Lowest level of a decomino with free, attractive and hard walls

A · · · ·
B C D E F
G H I J ·

In the union of these 10 unit squares, a particle has the energy ∫|∇ψ|² + ∮αψ², so that ∂ψ/∂n + αψ = 0 on the boundary. Here α = ∞ (hard, ψ = 0) along the right of F; α = −1 along the left of ABG and the bottom of GHIJ; and α = 0 (free, or Neumann) on every other wall. Bound the lowest eigenvalue λ, in the continuum, and decide its sign. Also bound s = ∫ψ² over the walls with α = −1, for the normalized ground state.

Bounds are rounded outwards (lower ones down, upper ones up). Gaps and the bounds on s come from the printed numbers.

Along a straight run of squares, the energy per unit probability is at least the lowest level of an interval with the same length and end coefficients.

direction | runs | length | α at the ends | level ≥
along x | A | 1 | −1, 0 | −1.4393
along x | BCDEF | 5 | −1, ∞ | −0.9999
along x | GHIJ | 4 | −1, 0 | −1.0014
along y | ABG | 3 | −1, 0 | −1.0097
along y | CH, DI, EJ | 2 | −1, 0 | −1.0665
along y | F | 1 | 0, 0 | 0

No square's two runs are cheaper than A's, so slicing gives λ ≥ −2.449.

From above, try a piecewise bilinear ψ with these corner values:

 2  1  ·  ·  ·  ·
 3  1  1  0  0  0
 7  3  1  0  0  0
19  7  3  1  1  ·

Summed over A to J, ∫|∇ψ|² = (16 + 112 + 16 + 6 + 0 + 0 + 832 + 112 + 28 + 6)/6 = 188 and ∫ψ² = (118 + 496 + 88 + 12 + 0 + 0 + 3316 + 496 + 70 + 12)/36 = 128. The integral of ψ² is 1279/3 where α = −1. So λ ≤ −715/384 ≤ −1.861.

Hersch's method gives each shared edge its own number p, and adds p∫ψ² over that edge to the energy on one side and −p∫ψ² on the other, which changes nothing in total. Each square then separates into intervals with these Robin coefficients at their ends (α at walls), and λ is at least the lowest square's level. The table gives each interval's two coefficients and its ground state, with rounded constants and coordinates measured within the square, and adds up the exact levels, each rounded down.

square | x ends: ground state | y ends: ground state | level ≥
A | (−1, 0): cosh(1.20(1−x)) | (−0.497, 0): cosh(0.769(1−y)) | −1.4393 − 0.5914 = −2.0307
B | (−1, 0.899): cosh(1.02(1−x) + 1.4) | (−0.912, 0.497): cosh(0.999(1−y) + 0.55) | −1.0326 − 0.9980 = −2.0306
C | (−0.899, 0.937): sinh(0.892(1−x) + 1.8) | (−0.894, 0): cosh(1.11(1−y)) | −0.7948 − 1.2349 = −2.0297
D | (−0.937, 0.85): cosh(0.953(1−x) + 1.4) | (−0.832, 0): cosh(1.06(1−y)) | −0.9084 − 1.1222 = −2.0306
E | (−0.85, 1.6): sinh(0.701(1−x) + 0.47) | (−1.049, 0): cosh(1.24(1−y)) | −0.4911 − 1.5390 = −2.0301
F | (−1.6, ∞): sinh(1.43(1−x)) | (0, 0): 1 | −2.0308
G | (−1, 0.992): cosh(1.00(1−x) + 2.7) | (−1, 0.912): cosh(1.01(1−y) + 1.5) | −1.0026 − 1.0283 = −2.0309
H | (−0.992, 0.957): cosh(0.998(1−x) + 1.9) | (−1, 0.894): cosh(1.02(1−y) + 1.4) | −0.9953 − 1.0343 = −2.0296
I | (−0.957, 0.788): cosh(0.987(1−x) + 1.1) | (−1, 0.832): cosh(1.03(1−y) + 1.1) | −0.9748 − 1.0554 = −2.0302
J | (−0.788, 0): cosh(1.02(1−x)) | (−1, 1.049): sinh(0.992(1−y) + 1.8) | −1.0452 − 0.9849 = −2.0301

Hence λ ≥ −2.0309, set by G. Subdividing tightens this. Each row below uses the optimal p on its grid for the lower bound, and Rayleigh–Ritz with piecewise biquadratic functions for the upper one. The best trial state's kinetic energy is 1.85. Graded parts grow as 1:3:5:… from both ends.

parts per side | numbers p | functions | lower | upper | gap/kinetic energy | time
1 | 12 | 54 | −2.0306 | −2.0271 | 0.19% | 7 ms
2 equal | 64 | 188 | −2.02998 | −2.02945 | 0.029% | 20 ms
4 graded | 288 | 696 | −2.02976 | −2.02961 | 0.0081% | 30 ms
8 graded | 1216 | 2672 | −2.029680 | −2.029648 | 0.0017% | 0.1 s
16 graded | 4992 | 10464 | −2.0296590 | −2.0296514 | 0.00041% | 0.6 s

The attraction pulls λ below zero, which the bilinear trial state is the first to prove.

If α = −1 is changed to β, the old ground state shows that the new level is at most −2.0296514 + (β + 1)s.

β | lower | upper | hence
−1.5 | −4.5032 | −4.5031 | s ≤ 4.95
−1.1 | −2.4397 | −2.4396 | s ≤ 4.11
−0.9 | −1.6632 | −1.6631 | s ≥ 3.66
−0.5 | −0.61023 | −0.61019 | s ≥ 2.83

The best biquadratic trial state has s = 3.88, with 51.1% along the left of ABG and 48.9% along the bottom of GHIJ.